Testing the harmonic approximation for a linear rotor in an axial field

(a) A linear rotor has H = L² + V with V = −cos θ + 2 cos³θ, in units of its rotational constant. E₀ is its lowest energy. Let C be the estimate of E₀ from the harmonic approximation at the minimum of V. Prove or refute the claim E₀ ≥ C.
(b) As in (a), with V = −10 cos θ + 2 cos³θ.
(c) As in (a), with V = −16 cos θ + 2 cos³θ.

Bounds are rounded outwards (lower ones down, upper ones up), and in the proof C is rounded towards E₀. Gaps and percentages come from the rounded numbers as printed.

(a) The ground state has no node, so work among functions of θ alone. Here ∇²ψ = ψ″ + ψ′ cot θ, with weight sin θ. With c = cos θ ∈ [−1, 1], V = 2c³ − c.

V is least at θ = π, where V ≈ −1 + (5/2)(π − θ)², a 2-dimensional oscillator. So C = −1 + 2√(5/2) = √10 − 1 > 2.1622.

Take ψ = 1 − c/5, so that ψ′ = (1/5) sin θ. Averaging over the normalized measure, ⟨cⁿ⁺²⟩/⟨cⁿ⟩ = (n + 1)/(n + 3) and odd moments vanish, so ⟨c²⟩ = 1/3 and ⟨c⁴⟩ = 1/5. Then
  norm = ⟨c²/25 − 2c/5 + 1⟩ = 1/75 + 1 = 76/75
  kinetic = ⟨−c²/25 + 1/25⟩ = −1/75 + 1/25 = 2/75
  potential = ⟨2c⁵/25 − 4c⁴/5 + 49c³/25 + 2c²/5 − c⟩ = −4/25 + 2/15 = −2/75
and E₀ ≤ (2/75 − 2/75)/(76/75) = 0. That is less than C, so the claim is false.

A valid lower bound. For real W(θ), integrating ‖ψ′ + Wψ‖² by parts gives H = A†A + U, with A = d/dθ + W and U = V + div W − W², where div W = W′ + W cot θ. As A†A ≥ 0, E₀ ≥ inf U, and a number lies under U if the difference can be written with no negative term. With W = (bc² + ac) sin θ, U = b²c⁶ + 2abc⁵ + (a² − b²)c⁴ + (−2ab + 4b + 2)c³ + (3a − a²)c² − (2b + 1)c − a, and inf U is largest near a = 0.0232 and b = −0.496. For W = (c/40 − c²/2) sin θ,
  div W = −2c³ + 3c²/40 + c − 1/40 and W² = −c⁶/4 + c⁵/40 + 399c⁴/1600 − c³/40 + c²/1600
  U = c⁶/4 − c⁵/40 − 399c⁴/1600 + c³/40 + 119c²/1600 − 1/40
  U + 1/40 = c²(c + 7/10)²[(1/4)(c − 3/4)² + 113/11200] + (27/11200)c²(c − 7/15)² ≥ 0
so E₀ ≥ −1/40 = −0.025.

So −0.0250 ≤ E₀ ≤ 0.0000, a gap of 2.5% of the zero-point energy (0.986). Numerically (uncertified) E₀ ≈ −0.01439. On the same scale the lower bound misses it by 1.1%, and the upper by 1.5%. C ≈ 2.16228 lies above the numerical E₀ by 221% of that scale.

(b) With c = cos θ ∈ [−1, 1], V = 2c³ − 10c.

V is least at θ = 0, where V ≈ −8 + 2θ², a 2-dimensional oscillator. So C = −8 + 2√2 < −5.171.

With W = (bc + a) sin θ, U = b²c⁴ + (2ab + 2)c³ + (a² − b² + 3b)c² + (−2ab + 2a − 10)c − a² − b, and inf U is largest near a = 2.39 and b = −0.882. For W = (19/8 − 7c/8) sin θ,
  div W = −21c²/8 + 19c/4 + 7/8 and W² = −49c⁴/64 + 133c³/32 − 39c²/8 − 133c/32 + 361/64
  U = 49c⁴/64 − 69c³/32 + 9c²/4 − 35c/32 − 305/64
  U + 5 = (1 − c)²[(5/12)(c − 3/4)² + 67c²/192] ≥ 0
so E₀ ≥ −5. That exceeds C, so the claim is true here.

Upper bound. The mean energy of any trial state is at least E₀. Take ψ = 1 + c, so that ψ′ = −sin θ. Averaging over the normalized measure, ⟨cⁿ⁺²⟩/⟨cⁿ⟩ = (n + 1)/(n + 3) and odd moments vanish, so ⟨c²⟩ = 1/3 and ⟨c⁴⟩ = 1/5. Then
  norm = ⟨c² + 2c + 1⟩ = 1/3 + 1 = 4/3
  kinetic = ⟨−c² + 1⟩ = −1/3 + 1 = 2/3
  potential = ⟨2c⁵ + 4c⁴ − 8c³ − 20c² − 10c⟩ = 4/5 − 20/3 = −88/15
and E₀ ≤ (2/3 − 88/15)/(4/3) = −39/10 = −3.9.

A more flexible state does better. Take ψ = 1 + 3c + 2c², so that ψ′ = (−4c − 3) sin θ. With ⟨c⁶⟩ = 1/7 as well,
  norm = ⟨4c⁴ + 12c³ + 13c² + 6c + 1⟩ = 4/5 + 13/3 + 1 = 92/15
  kinetic = ⟨−16c⁴ − 24c³ + 7c² + 24c + 9⟩ = −16/5 + 7/3 + 9 = 122/15
  potential = ⟨8c⁷ + 24c⁶ − 14c⁵ − 108c⁴ − 128c³ − 60c² − 10c⟩ = 24/7 − 108/5 − 20 = −1336/35
and E₀ ≤ (122/15 − 1336/35)/(92/15) = −1577/322 < −4.897.

So −5.000 ≤ E₀ ≤ −4.897, a gap of 3.4% of the zero-point energy (3.02). Numerically (uncertified) E₀ ≈ −4.9766. On the same scale the lower bound misses it by 0.77%, and the upper bounds −3.900 and −4.897 by 36% and 2.6%. C ≈ −5.1716 lies below the numerical E₀ by 6.5% of that scale.

(c) With c = cos θ ∈ [−1, 1], V = 2c³ − 16c.

V is least at θ = 0, where V ≈ −14 + 5θ², a 2-dimensional oscillator. So C = −14 + 2√5 > −9.528.

Take ψ = 1 + 4c + 6c² + 3c³, so that ψ′ = (−9c² − 12c − 4) sin θ. Averaging over the normalized measure, ⟨cⁿ⁺²⟩/⟨cⁿ⟩ = (n + 1)/(n + 3) and odd moments vanish, so ⟨c²⟩ = 1/3, ⟨c⁴⟩ = 1/5, ⟨c⁶⟩ = 1/7 and ⟨c⁸⟩ = 1/9. Then
  norm = ⟨9c⁶ + 36c⁵ + 60c⁴ + 54c³ + 28c² + 8c + 1⟩ = 9/7 + 12 + 28/3 + 1 = 496/21
  kinetic = ⟨−81c⁶ − 216c⁵ − 135c⁴ + 120c³ + 200c² + 96c + 16⟩ = −81/7 − 27 + 200/3 + 16 = 926/21
  potential = ⟨18c⁹ + 72c⁸ − 24c⁷ − 468c⁶ − 904c⁵ − 848c⁴ − 446c³ − 128c² − 16c⟩ = 8 − 468/7 − 848/5 − 128/3 = −28468/105
and E₀ ≤ (926/21 − 28468/105)/(496/21) = −11919/1240 < −9.612. That is less than C, so the claim is false.

A valid lower bound. With W = a sin θ, U = 2c³ + a²c² + (2a − 16)c − a², and inf U is largest near a = 2.20. For W = (7/3) sin θ,
  div W = 14c/3 and W² = 49/9 − 49c²/9
  U = 2c³ + 49c²/9 − 34c/3 − 49/9
  U + 161/16 = 2c³ + 49c²/9 − 34c/3 + 665/144 = (c − 3/4)²(2c + 4031/504) + (25/56)(c − 31/60)² ≥ 0
so E₀ ≥ −161/16 > −10.063.

So −10.063 ≤ E₀ ≤ −9.612, a gap of 10% of the zero-point energy (4.36). Numerically (uncertified) E₀ ≈ −9.6450. On the same scale the lower bound misses it by 9.6%, and the upper by 0.76%. C ≈ −9.5279 lies above the numerical E₀ by 2.7% of that scale.